Enclosing the natural occupation numbers of benzothiophene

Benzothiophene, C₈H₆S, has the SMILES c1ccc2sccc2c1, whose order numbers its heavy atoms. It is held planar, with these (y, z) in Å: C1 (0.50, −2.00), C2 (−0.90, −1.98), C3 (−1.60, −0.78), C4 (−0.89, 0.42), S5 (−1.50, 2.02), C6 (0.07, 2.69), C7 (1.06, 1.76), C8 (0.53, 0.42), C9 (1.22, −0.81). Hydrogens lie on the outer bisectors, with C–H = 1.09 Å. Ĥ is the Coulomb Hamiltonian of 8 of its 10 valence π electrons (62 electrons in all are frozen) in 8 orbitals: π₂² π₃² π₄² π₅² of Hartree–Fock (RHF) in 6-31G, and the 4 virtual π combinations closest to the STO-3G space. Its rounded integrals define a finite-basis problem, not the continuum one. Energies are in mEh, with totals counted from E(RHF) = −703.791 Eh. The Fock levels are π₂ −459, π₃ −390 (19% each on C7 and S5), π₄ −320 (22% each on C1 and C4), π₅ −297, π₆ 184 (25% on C6), π₇ 227 (29% each on C1 and C4), π₈ 313 (33% on C7) and π₉ 461 (21% on C8). Percentages are uncertified weights of orbitals on atoms and, below, of vectors in excitations i → a of the RHF determinant (only the largest are listed).

ψ is the lowest of 1764 ¹A′ states (in Cs), and n₁ ≥ … ≥ n₈ are the eigenvalues of its spin-summed one-electron density matrix. Given sharp floors L under its energy and β under the next level, bound them from the energies E and occupations of trial states φ: configuration interaction truncated by excitation rank. Bounds are rounded outwards. Widths are taken from the printed bounds; other table entries, intermediate steps and diagnostics use unrounded values.

As an exception, sums of occupations come from their rounded bounds. The margin (±) from Weyl's inequality is rounded up.

The second ¹A′ level (28% π₄ → π₆), rounded down, is β = 171. A verified Cholesky factorization of Ĥ − β plus a rank-one term proves that only ψ lies below it (this step needs the whole matrix, and is not timed below). A converged Temple bound gives L ≈ −71.77144. By Eckart, the angle between φ and ψ has sin²θ ≤ (E − L)/(β − L). Half of any orbital's occupation is a probability, sin²α, and no measurement separates two states by more than their angle, so α moves by at most θ. By min–max this holds for each n_k.

CISD lies 4.7913 above L, so θ ≤ arcsin √(4.7913/242.771) ≈ 0.1410. Its n₅ = 0.0626 has α = 0.1779, so ψ's lies between 2 sin²(0.1779 − θ) and 2 sin²(0.1779 + θ), in [0.002, 0.197]. Its n₄ = 1.9376 has α = 1.3933, so ψ's lies between 2 sin²(1.3933 − θ) and 2 sin²(1.3933 + θ), in [1.803, 1.998]. Weyl's inequality with the trace distance gives only n₅ = 0.0626 ± 0.281, which does not even prove it positive. The last column divides by the uncertified true n₅ = 0.0765.
φ | dimension | ms to find φ | E − L | θ ≤ | true θ (uncertified) | n₄ of φ | of ψ | n₅ of φ | of ψ | width/n₅
RHF | 1 | <0.1 | 71.8 | 0.575 | 0.31 | 2 | [1.408, 2] | 0 | [0, 0.592] | 7.7
CISD | 153 | 1 | 4.79 | 0.141 | 0.064 | 1.9376 | [1.803, 1.998] | 0.0626 | [0.002, 0.197] | 2.5
CISDT | 569 | 19 | 3.75 | 0.125 | 0.055 | 1.9345 | [1.817, 1.994] | 0.0655 | [0.006, 0.183] | 2.3
CISDTQ | 1195 | 190 | 0.0953 | 0.0199 | 0.0067 | 1.9241 | [1.908, 1.939] | 0.0761 | [0.061, 0.092] | 0.41
CISDTQ5 | 1611 | 450 | 0.0549 | 0.0151 | 0.0050 | 1.9239 | [1.912, 1.936] | 0.0762 | [0.065, 0.089] | 0.31
CISDTQ56 | 1747 | 560 | 0.000199 | 0.000906 | 0.00024 | 1.9237 | [1.9230, 1.9245] | 0.0765 | [0.0757, 0.0772] | 0.020

With CISDTQ56's θ ≤ 0.000906:
occupation | φ's natural orbital | in φ | α | in ψ
n₁ | 48% π₂ | 1.98789 | 1.49289 | [1.98760, 1.98817]
n₂ | 51% π₃ | 1.95517 | 1.42052 | [1.9546, 1.9558]
n₃ | 79% π₄ | 1.93620 | 1.39122 | [1.9355, 1.9369]
n₄ | 83% π₅ | 1.92371 | 1.37422 | [1.9230, 1.9245]
n₅ | 90% π₆ | 0.07647 | 0.19681 | [0.0757, 0.0772]
n₆ | 88% π₇ | 0.06218 | 0.17726 | [0.0615, 0.0629]
n₇ | 99% π₈ | 0.04305 | 0.14724 | [0.0425, 0.0436]
n₈ | 97% π₉ | 0.01533 | 0.08766 | [0.01501, 0.01565]

The weak occupations, from n₅ on, add up to [0.1947, 0.1994], while 8 less the others gives [0.1946, 0.1993]. Between 0.02 and 1.98, a common rule for choosing active orbitals, lie n₂ to n₇, and provably no others. Lowering L by 0.1 would widen n₅ to [0.061, 0.093], by 1 to [0.035, 0.134] and by 10 to [0, 0.300].